Six impenetrable particles of unequal masses

Point particles of masses 1, 3, 1, 4, 3 and 1 keep that order in a hard box of length 1. H = −Σ(1/mᵢ)∂ᵢ², and ψ vanishes at every contact, so this is a billiard in a 6-simplex. Bound its ground energy E, in units of π².

Bounds are rounded outwards (lower ones down, upper ones up). Percentages come from the printed bounds.

Equal masses m are free fermions with E = 91/m, and adding mass lowers E, so 91/4 ≤ E ≤ 91.

Let s₀, …, s₆ be the gaps. Their product φ is positive, and its local energy Hφ/φ, whose minimum is a lower bound (Barta), is 2/(s₀s₁) + 2/(3s₁s₂) + 2/(s₂s₃) + 1/(2s₃s₄) + 2/(3s₄s₅) + 2/(s₅s₆). Apply AM–GM with the weights (8, 2, 7, 3, 3, 8)/31. The resulting monomial is least at s = (8, 10, 9, 10, 6, 11, 8)/62, so π²E ≥ 8×31³/(6⁸·7⁷·8³²·9¹²·10²⁰·11¹¹·12³)^(1/31), or E ≥ 37.19.

Dropping the kinetic energy of every (k + 1)-th particle turns it into a wall that may stand anywhere. A block between walls costs e/length², and by Hölder the blocks together cost at least (Σ∛e)³. Unequal blocks are triangles and tetrahedra, certified by finite elements. Their e and all cube roots are rounded down.

k | frozen particles | blocks' masses and e | cost
1 | 1, 3, 5 | (3) 1/3; (4) 1/4; (1) 1 | (0.693 + 0.629 + 1)³ ≥ 12.51
1 | 2, 4, 6 | (1) 1; (1) 1; (3) 1/3 | (1 + 1 + 0.693)³ ≥ 19.53
2 | 1, 4 | (3, 1) 3.111; (3, 1) 3.111 | (1.459 + 1.459)³ ≥ 24.84
2 | 2, 5 | (1) 1; (1, 4) 2.812; (1) 1 | (1 + 1.411 + 1)³ ≥ 39.68
2 | 3, 6 | (1, 3) 3.111; (4, 3) 1.450 | (1.459 + 1.131)³ ≥ 17.37
3 | 1, 5 | (3, 1, 4) 6.515; (1) 1 | (1.867 + 1)³ ≥ 23.56
3 | 2, 6 | (1) 1; (1, 4, 3) 6.896 | (1 + 1.903)³ ≥ 24.46
3 | 3 | (1, 3) 3.111; (4, 3, 1) 6.752 | (1.459 + 1.890)³ ≥ 37.56
3 | 4 | (1, 3, 1) 10.83; (3, 1) 3.111 | (2.212 + 1.459)³ ≥ 49.47

Each particle moves in k of its k + 1 rows, so E ≥ 12.51 + 19.53 ≥ 32.04, E ≥ (24.84 + 39.68 + 17.37)/2 ≥ 40.94 and E ≥ (23.56 + 24.46 + 37.56 + 49.47)/3 ≥ 45.01. From above, try Πsᵃ, with a power a for each gap.

gap | adjacent Σ1/m | a | Σ(1/m)/(2a − 1) | mean s
s₀ | 1 | 3/2 | 1/2 | 4/27.5 = 0.145
s₁ | 1 + 1/3 = 4/3 | 3/2 | 2/3 | 4/27.5 = 0.145
s₂ | 1/3 + 1 = 4/3 | 3/2 | 2/3 | 4/27.5 = 0.145
s₃ | 1 + 1/4 = 5/4 | 3/2 | 5/8 | 4/27.5 = 0.145
s₄ | 1/4 + 1/3 = 7/12 | 5/4 | 7/18 | 3.5/27.5 = 0.127
s₅ | 1/3 + 1 = 4/3 | 3/2 | 2/3 | 4/27.5 = 0.145
s₆ | 1 | 3/2 | 1/2 | 4/27.5 = 0.145

With Σ(2a + 1) = 27.5 and the fourth column's sum, Dirichlet's integral gives π²E ≤ 26.5×25.5×(289/72)/4. A polynomial factor improves on it:

degree | terms | E ≤ | excess over 49.47 | time
0 | 1 | 68.71 | 39% | 6 ms
1 | 7 | 68.08 | 38% | 6 ms
2 | 28 | 62.12 | 26% | 8 ms
3 | 84 | 60.97 | 23% | 20 ms

So 49.47 ≤ E ≤ 60.97, where the lower bound is the cost of freezing particle 4, since each row is a bound by itself. The last trial state has the mean gaps (0.138, 0.152, 0.154, 0.151, 0.118, 0.150, 0.137).